Bounds on ground-state correlations in the spinless model with two repulsions on the chain at n = 1/2

Spinless fermions move on an infinite one-dimensional lattice. The bonds are of two types:
  α: j–(j+1), with t = 1, V = 1
  β (farther pairs): j–(j+2), with t = 0, V = 0.75
Each site has four bonds.

  H = Σ_bonds [−t T_ij + V q_i q_j],

with T_ij = c†_i c_j + h.c. and q_i = n_i − ½. There are n = 1/2 fermions per site, and e is the ground-state energy per site. What can be proved about ⟨q_0 q_2⟩ and ⟨T_01⟩ and about other local means, in any ground state averaged over the translations and point symmetries of H?

Bounds and proved ranges are rounded outwards (lower ends down, upper ends up). Percentages and ratios come from the printed numbers.

Averaging also over the particle–hole symmetry changes none of the means bounded here. The state's expectation values (moments) have the given density, and obey four more kinds of constraint. Minimizing and maximizing a mean over all symmetric moments that do so is a semidefinite program, whose dual certifies the range.

Positivity: ⟨O†O⟩ ≥ 0 for every O on one bond, and for all linear combinations of the following. Operators are taken from windows: those of radius 0 to 7, counted in bonds, around the sites 0 1 2 3 4 5 hold 6, 10, 14, 18, 22, 26, 30 and 34 sites. The largest supplies c_i. That of radius 6 supplies n_i; c†_i c_j; c_i c_j; q_i c_j. Here a pair i, j is a bond. Adjoints are included. Positivity is also imposed for all O on the sites 0 1 2 3 4 5 6. These involve 724 moments and give e ≥ −0.74484.

Energy: a ground state lies below every trial state. Uncorrelated sites, filled at random, have energy 0. A Hartree–Fock state with about equal densities on all sites gives e ≤ −0.73793. Matrix-product states of bond dimension 16, 40 and 100 give e ≤ −0.74225, −0.74237 and −0.74238. So the moments' energy is held below −0.74238.

Stationarity: ⟨[H, O]⟩ = 0 for every number-conserving O. A search among O of low degree gave four independent equations with no new moments, raising the bound to −0.74473.

Stability: the state is a ground state of H − μN for some chemical potential μ, so ⟨O†[H − μN, O]⟩ ≥ 0. This is imposed for linear combinations of one-site operators from the window of radius 6. Particle–hole symmetry allows μ = 0, so they may add or remove particles. For Hermitian O it is the sum rule ⟨[O, [H, O]]⟩ ≥ 0:
  O = q_0 gives 2⟨T_01⟩ ≥ 0.

The table has the proved ranges as constraints are added, and then as some are weakened again.
constraints | ⟨q_0 q_2⟩ | ⟨T_01⟩ | seconds
single bonds and energy | −0.2500 to 0.2500 | 0.3048 to 1.0000 | <0.1
positivity and energy | −0.0240 to 0.0061 | 0.6244 to 0.6372 | 8
+ stationarity | −0.0094 to −0.0040 | 0.6291 to 0.6352 | 7
+ stability | −0.0094 to −0.0040 | 0.6291 to 0.6352 | 8
no energy ceiling | −0.0190 to 0.0002 | 0.5799 to 0.6352 | 9
no energy ceiling and no stability | −0.1752 to 0.2500 | −0.6341 to 0.6352 | 6
For ⟨q_0 q_2⟩, stationarity narrows the range by 82%. With no ceiling it is 3.6 times as wide, and there stability cuts 95% of the range. For ⟨T_01⟩, stationarity narrows the range by 52%. With no ceiling it is 9.1 times as wide, and there stability cuts 96% of the range.

With all constraints, the proved ranges are these, beside uncertified values.
mean | bonds apart | proved range | best trial state | mean field
⟨T_01⟩ | 1 | 0.6291 to 0.6352 | 0.6328 | 0.6366
⟨T_03⟩ | 2 | −0.216 to −0.198 | −0.207 | −0.212
⟨T_05⟩ | 3 | 0.107 to 0.135 | 0.122 | 0.127
⟨T_07⟩ | 4 | −0.103 to −0.062 | −0.086 | −0.091
⟨q_0 q_2⟩ | 1 | −0.0094 to −0.0040 | −0.0061 | 0.0000
⟨q_0 q_1⟩ | 1 | −0.1074 to −0.1029 | −0.1050 | −0.1013
⟨q_0 q_4⟩ | 2 | −0.007 to 0.009 | 0.001 | 0.000
⟨q_0 q_3⟩ | 2 | −0.011 to 0.001 | −0.005 | −0.011
⟨q_0 q_5⟩ | 3 | −0.023 to 0.014 | −0.005 | −0.004
⟨q_0 q_6⟩ | 3 | −0.027 to 0.028 | 0.001 | 0.000
⟨q_0 q_8⟩ | 4 | −0.035 to 0.035 | 0.001 | 0.000
⟨q_0 q_7⟩ | 4 | −0.035 to 0.031 | −0.003 | −0.002

The ranges prove, for instance, ⟨q_0 q_2⟩ > ⟨q_0 q_1⟩. They exclude the mean-field value of ⟨T_01⟩, ⟨q_0 q_2⟩ and ⟨q_0 q_1⟩. The energy itself is known to 0.32% of the 0.74238 gained over the uncorrelated sites: −0.74473 ≤ e ≤ −0.74238.